The Ising ferromagnet in a field on a three-dimensional net with coordination 3, 4 and 5, from its Lee–Yang zeros

The infinite net has sites A, B and C in each cell (r₁,r₂,r₃). The bonds are A–B, A–B(0,−1,0), A–B(0,0,−1), B–C, B–C(−1,0,0), C–C(0,1,0) and their translates, where a bare letter means cell 0. Relative to all spins up, each bond of unlike spins has weight u = e^(−2βJ) = 2/3, and each down spin z = e^(−2βh) = 1/2. Bound p = lim (ln Z)/N per site.

Bounds, including that on the zeros' angle, are rounded outwards (lower ones down, upper ones up). Gaps come from the printed numbers.

By Lee and Yang all zeros lie at z = e^(iθ), so p is the mean of g(x) = ½ ln(1/4 + (1/2)x) over x = 2 − 2cos θ in [0, 4], and g's derivatives alternate in sign. The cluster expansion p = Σ bₖzᵏ gives cₖ = ⟨cos kθ⟩ = −k bₖ, and then ⟨x⟩ = 2 − 2c₁, ⟨x²⟩ = 6 − 8c₁ + 2c₂, and so on.

A cell has one site of coordination 3, one site of coordination 4 and one site of coordination 5, six bonds, no triangles and no four-rings. Expanding the density of down spins on Weitz's tree of self-avoiding walks gives, per cell of three sites:
3b₁ = u³ + u⁴ + u⁵, so c₁ = −152/729
3b₂ = (7/2)u⁶ + 2u⁷ − (9/2)u⁸ − 2u⁹ − (1/2)u¹⁰, so c₂ ≈ −0.1254
3b₃ = 3u⁷ + 7u⁸ − (2/3)u⁹ − 15u¹⁰ − 15u¹¹ + (16/3)u¹² + 13u¹³ + 3u¹⁴ + (1/3)u¹⁵, so c₃ ≈ −0.1168
3b₄ = u⁸ + 6u⁹ + 19u¹⁰ + 4u¹¹ − (325/4)u¹² − 80u¹³ + 86u¹⁴ + 124u¹⁵ + (15/4)u¹⁶ − 50u¹⁷ − 29u¹⁸ − 4u¹⁹ − (1/4)u²⁰, so c₄ ≈ −0.05969
3b₅ = 2u¹⁰ + 32u¹¹ + 74u¹² − 65u¹³ − 382u¹⁴ − (1219/5)u¹⁵ + 562u¹⁶ + 867u¹⁷ − 93u¹⁸ − 863u¹⁹ − (1784/5)u²⁰ + 218u²¹ + 189u²² + 55u²³ + 5u²⁴ + (1/5)u²⁵, so c₅ ≈ −0.04322
3b₆ = 26u¹² + 124u¹³ + (353/2)u¹⁴ − 376u¹⁵ − (3311/2)u¹⁶ − 978u¹⁷ + (11411/3)u¹⁸ + 5532u¹⁹ − (4725/2)u²⁰ − (25354/3)u²¹ − (5037/2)u²² + 4830u²³ + 3876u²⁴ − 156u²⁵ − (2505/2)u²⁶ − (1556/3)u²⁷ − (187/2)u²⁸ − 6u²⁹ − (1/6)u³⁰, so c₆ ≈ −0.01850
The next cₖ are about −0.00221, 0.0111, 0.0185, 0.0221.

For k = 0, 1, …, the moments mₖ = ⟨xᵏ⟩ begin 1, 1762/729, 1313954/177147, then about 24.9843, 88.0811, 318.887. The means of (4 − x)xᵏ begin 1154/729, 398710/177147, then about 4.68492, 11.8562, 33.4377. These means, and the rules and series below, use the unrounded cₖ.

A Gauss, Radau or Lobatto rule replaces the spectrum by a few weighted nodes with the same moments up to order K, fixing none, one or both ends of x's range as nodes. The others are the roots of a polynomial that is orthogonal under the weight which vanishes at those ends. The rule integrates a Hermite interpolant of g, whose remainder has one sign, so rules with a node at 0 give lower bounds and the others upper bounds.
K = 1: Lobatto gives (577/1458) g(0) + (881/1458) g(4) ≈ −0.2743 + 0.2450, so p ≥ −0.030.
   Gauss gives g(1762/729), so p ≤ 0.189.
K = 2: Radau gives 0.2124 g(0) + 0.78761 g(3.0688) ≈ −0.1472 + 0.2280, so p ≥ 0.080.
   Radau gives 0.6140 g(1.422) + 0.3860 g(4) ≈ −0.012 + 0.157, so p ≤ 0.145.
K = 3: Lobatto gives 0.1254 g(0) + 0.5636 g(2.082) + 0.3110 g(4) ≈ −0.087 + 0.072 + 0.126, so p ≥ 0.111.
   Gauss, from the roots of x² − 4.479x + 3.409, gives 0.4300 g(0.9721) + 0.5700 g(3.507) ≈ −0.0659 + 0.1980, so p ≤ 0.133.
K = 4: Radau, from the roots of x² − 5.13447x + 5.41977, gives 0.078789 g(0) + 0.43656 g(1.4851) + 0.48465 g(3.6493) ≈ −0.0546 − 0.0016 + 0.1768, so p ≥ 0.1206.
   Radau, from the roots of x² − 3.49884x + 2.01519, gives 0.319315 g(0.72703) + 0.437947 g(2.7718) + 0.242738 g(4) ≈ −0.0780 + 0.1078 + 0.0984, so p ≤ 0.1282.

Gaps are relative to the last row's midpoint, p ≈ 0.126, and K = 9 is skipped.
K | p ≥ | p ≤ | gap/p
5 | 0.1239 | 0.1269 | 2.4%
6 | 0.1252 | 0.1264 | 0.95%
7 | 0.12571 | 0.12615 | 0.35%
8 | 0.12590 | 0.12608 | 0.14%
10 | 0.126007 | 0.126037 | 0.024%
These rules and 10 exact moments took 3 s. Up to K = 1 the lower rules don't beat the trivial p ≥ 0. The cluster expansion begins with about 0.10425 + 0.015671 + 0.0048655 + 0.00093270 ≈ 0.1257. Over a range of z, K = 8 gives:
z | p ≥ | p ≤
1/10 | 0.021517 | 0.021518
1/4 | 0.056719 | 0.056720
1/2 | 0.12590 | 0.12608
3/4 | 0.2114 | 0.2155
9/10 | 0.265 | 0.282

The magnetization is M = ⟨(3/4)/(1/4 + (1/2)x)⟩. That function's derivatives have the opposite signs, so the K = 10 rules swap sides and give 0.68893 ≤ M ≤ 0.68952. The lowest node of the upper rule for p, x = 0.3107, proves that zeros come within 0.565 radians of z = 1.